Two unequal rooms joined by three doors

The hard box 0 < x < 14, 0 < y < 10 has a thin hard wall at x = 8, open for 0 < y < 1, 3 < y < 7 and 9 < y < 10. Bound the lowest levels of the continuum −∇².

Bounds, including those on the lowest level's shift, are rounded outwards (lower ones down, upper ones up). Gaps, percentages and the shift come from the printed numbers.

Without the wall, the first levels are 37π²/2450 = 0.1491 and 149π²/4900 = 0.3001. With the doors shut, the first is 41π²/1600 = 0.2529086. At energy E, the mode sin qy with q = mπ/10 has κ = √(q² − E), and with unit value at the wall and zero at both ends, its slope drops there by D = κ(coth 8κ + coth 6κ).

Weinstein's method lowers the levels by relaxing ψ = 0 on the wall to the single condition ∫gψ dy = 0. Take g = 1 on (1, 1.25), 3 on (1.25, 2.75), 12 on (2.75, 3), 12 on (7, 7.25), 3 on (7.25, 8.75) and 1 on (8.75, 9), so that G = ∫g sin qy dy = [cos(q) + 2 cos(5q/4) + 9 cos(11q/4) − 12 cos(3q) + 12 cos(7q) − 9 cos(29q/4) − 2 cos(35q/4) − cos(9q)]/q. At E = 0.216:

m | κ | D | G | G²/D ≤
1 | 0.3425i | −0.9866 | 10.125 | −103.9
3 | 0.8199 | 1.640 | 10.806 | 71.3
5 | 1.5005 | 3.001 | −5.360 | 9.6
7 | 2.1494 | 4.299 | −4.635 | 5.0
9 | 2.789 | 5.578 | 3.509 | 2.3
11 | 3.4244 | 6.849 | −2.104 | 0.7
13 | 4.0575 | 8.115 | −4.473 | 2.5
15 | 4.6894 | 9.379 | 4.313 | 2.0
17 | 5.320 | 10.64 | 3.425 | 1.2
19 | 5.951 | 11.90 | −4.081 | 1.4

The modes that the table skips have G = 0. The later terms add at most 5.9, for a total of at most −2. A negative total means that the constraint removes the one level below E, so λ₁ ≥ 0.216. From above, let ψ solve −∇²ψ = Eψ in each room. Across the doors it is piecewise linear, with 0 at the ends and 0 at 0.5, 2 at 3.5, 3 at 5, 2 at 6.5 and 0 at 9.5. Its transform is F = [−4 sin(3q) + 10/3 sin(7q/2) + 4/3 sin(5q) + 10/3 sin(13q/2) − 4 sin(7q)]/q². At E = 0.221:

m | κ | D | F | F²D ≤
1 | 0.3497198i | −1.18046 | 8.11827 | −77.79
3 | 0.8169 | 1.634 | −5.458 | 48.68
5 | 1.499 | 2.998 | 1.872 | 10.51
7 | 2.1483 | 4.297 | 0.5747 | 1.42
9 | 2.788 | 5.576 | −1.021 | 5.82
11 | 3.4236 | 6.847 | 0.177 | 0.22
13 | 4.057 | 8.114 | 0.623 | 3.15
15 | 4.689 | 9.378 | −0.633 | 3.76
17 | 5.320 | 10.64 | 0.0969 | 0.10
19 | 5.950 | 11.90 | 0.311 | 1.16

The modes that the table skips have F = 0. The later terms add at most 2.80, for a total of at most −0.17. This has the sign of ∫|∇ψ|² − Eψ², so λ₁ ≤ 0.221. With several functions of each kind the sums become matrices, whose negative eigenvalues count the levels. The first row below starts afresh, with a constant g on each piece of wall and a single hat function in each door, and later rows subdivide these, most finely near the wall's tips.

functions g, ψ | λ₁ | λ₂ | λ₃ | λ₄ | λ₁'s gap/shift | time
2, 3 | 0.208 to 0.229 | 0.318 to 0.334 | 0.5418 to 0.5489 | 0.591 to 0.629 | 61% | 70 ms
12, 9 | 0.2171 to 0.2199 | 0.3242 to 0.3264 | 0.5435 to 0.5445 | 0.6076 to 0.6124 | 8.1% | 0.1 s
20, 21 | 0.21798 to 0.21864 | 0.3248 to 0.3254 | 0.5437 to 0.5440 | 0.6089 to 0.6102 | 1.9% | 0.2 s
40, 45 | 0.218250 to 0.218319 | 0.3250 to 0.3252 | 0.5438 to 0.5439 | 0.6094 to 0.6096 | 0.20% | 0.6 s

The shift of λ₁ from the shut room is 0.03458 to 0.03466, and the table divides by the first. That is 33% of what removing the wall would give, with 60% of it open.